Eight impenetrable particles of unequal masses

Point particles of masses 4, 4, 6, 6, 3, 3, 6 and 4 keep that order in a hard box of length 1. H = −Σ(1/mᵢ)∂ᵢ², and ψ vanishes at every contact, so this is a billiard in an 8-simplex. Bound its ground energy E, in units of π².

Bounds are rounded outwards (lower ones down, upper ones up). Percentages come from the printed bounds.

Equal masses m are free fermions with E = 204/m, and adding mass lowers E, so 34 ≤ E ≤ 68.

Let s₀, …, s₈ be the gaps. Their product φ is positive, and its local energy Hφ/φ, whose minimum is a lower bound (Barta), is 1/(2s₀s₁) + 1/(2s₁s₂) + 1/(3s₂s₃) + 1/(3s₃s₄) + 2/(3s₄s₅) + 2/(3s₅s₆) + 1/(3s₆s₇) + 1/(2s₇s₈). Apply AM–GM with the weights (8, 6, 5, 5, 7, 7, 4, 8)/50. The resulting monomial is least at s = (8, 14, 11, 10, 12, 14, 11, 12, 8)/100, so π²E ≥ 8×50³/(8¹⁶·10¹⁰·11²²·12²⁴·14²⁸·21¹⁴·24¹⁰·30¹⁰·32¹⁶)^(1/50), or E ≥ 29.87.

Dropping the kinetic energy of every (k + 1)-th particle turns it into a wall that may stand anywhere. A block between walls costs e/length², and by Hölder the blocks together cost at least (Σ∛e)³. Unequal blocks are triangles and tetrahedra, certified by finite elements. Their e and all cube roots are rounded down.

k | frozen particles | blocks' masses and e | cost
1 | 1, 3, 5, 7 | (4) 1/4; (6) 1/6; (3) 1/3; (4) 1/4 | (0.629 + 0.550 + 0.693 + 0.629)³ ≥ 15.64
1 | 2, 4, 6, 8 | (4) 1/4; (6) 1/6; (3) 1/3; (6) 1/6 | (0.629 + 0.550 + 0.693 + 0.550)³ ≥ 14.20
2 | 1, 4, 7 | (4, 6) 1.031; (3, 3) 5/3; (4) 1/4 | (1.010 + 1.185 + 0.629)³ ≥ 22.52
2 | 2, 5, 8 | (4) 1/4; (6, 6) 5/6; (3, 6) 1.214 | (0.629 + 0.941 + 1.066)³ ≥ 18.31
2 | 3, 6 | (4, 4) 5/4; (6, 3) 1.214; (6, 4) 1.031 | (1.077 + 1.066 + 1.010)³ ≥ 31.34
3 | 1, 5 | (4, 6, 6) 2.713; (3, 6, 4) 3.506 | (1.394 + 1.519)³ ≥ 24.71
3 | 2, 6 | (4) 1/4; (6, 6, 3) 3.054; (6, 4) 1.031 | (0.629 + 1.450 + 1.010)³ ≥ 29.47
3 | 3, 7 | (4, 4) 5/4; (6, 3, 3) 3.752; (4) 1/4 | (1.077 + 1.553 + 0.629)³ ≥ 34.61
3 | 4, 8 | (4, 4, 6) 3.062; (3, 3, 6) 3.752 | (1.452 + 1.553)³ ≥ 27.13

Each particle moves in k of its k + 1 rows, so E ≥ 15.64 + 14.20 ≥ 29.84, E ≥ (22.52 + 18.31 + 31.34)/2 ≥ 36.08 and E ≥ (24.71 + 29.47 + 34.61 + 27.13)/3 ≥ 38.64. From above, try Πsᵃ, with a power a for each gap.

gap | adjacent Σ1/m | a | Σ(1/m)/(2a − 1) | mean s
s₀ | 1/4 | 5/4 | 1/6 | 3.5/35 = 0.100
s₁ | 1/4 + 1/4 = 1/2 | 3/2 | 1/4 | 4/35 = 0.114
s₂ | 1/4 + 1/6 = 5/12 | 3/2 | 5/24 | 4/35 = 0.114
s₃ | 1/6 + 1/6 = 1/3 | 5/4 | 2/9 | 3.5/35 = 0.100
s₄ | 1/6 + 1/3 = 1/2 | 3/2 | 1/4 | 4/35 = 0.114
s₅ | 1/3 + 1/3 = 2/3 | 7/4 | 4/15 | 4.5/35 = 0.129
s₆ | 1/3 + 1/6 = 1/2 | 3/2 | 1/4 | 4/35 = 0.114
s₇ | 1/6 + 1/4 = 5/12 | 3/2 | 5/24 | 4/35 = 0.114
s₈ | 1/4 | 5/4 | 1/6 | 3.5/35 = 0.100

With Σ(2a + 1) = 35 and the fourth column's sum, Dirichlet's integral gives π²E ≤ 34×33×(179/90)/4. A polynomial factor improves on it:

degree | terms | E ≤ | excess over 38.64 | time
0 | 1 | 56.53 | 46% | 8 ms
1 | 9 | 56.21 | 45% | 9 ms
2 | 45 | 52.08 | 35% | 20 ms
3 | 165 | 51.10 | 32% | 60 ms

So 38.64 ≤ E ≤ 51.10, where the lower bound is that of k = 3. The last trial state has the mean gaps (0.093, 0.117, 0.112, 0.104, 0.119, 0.132, 0.119, 0.111, 0.093).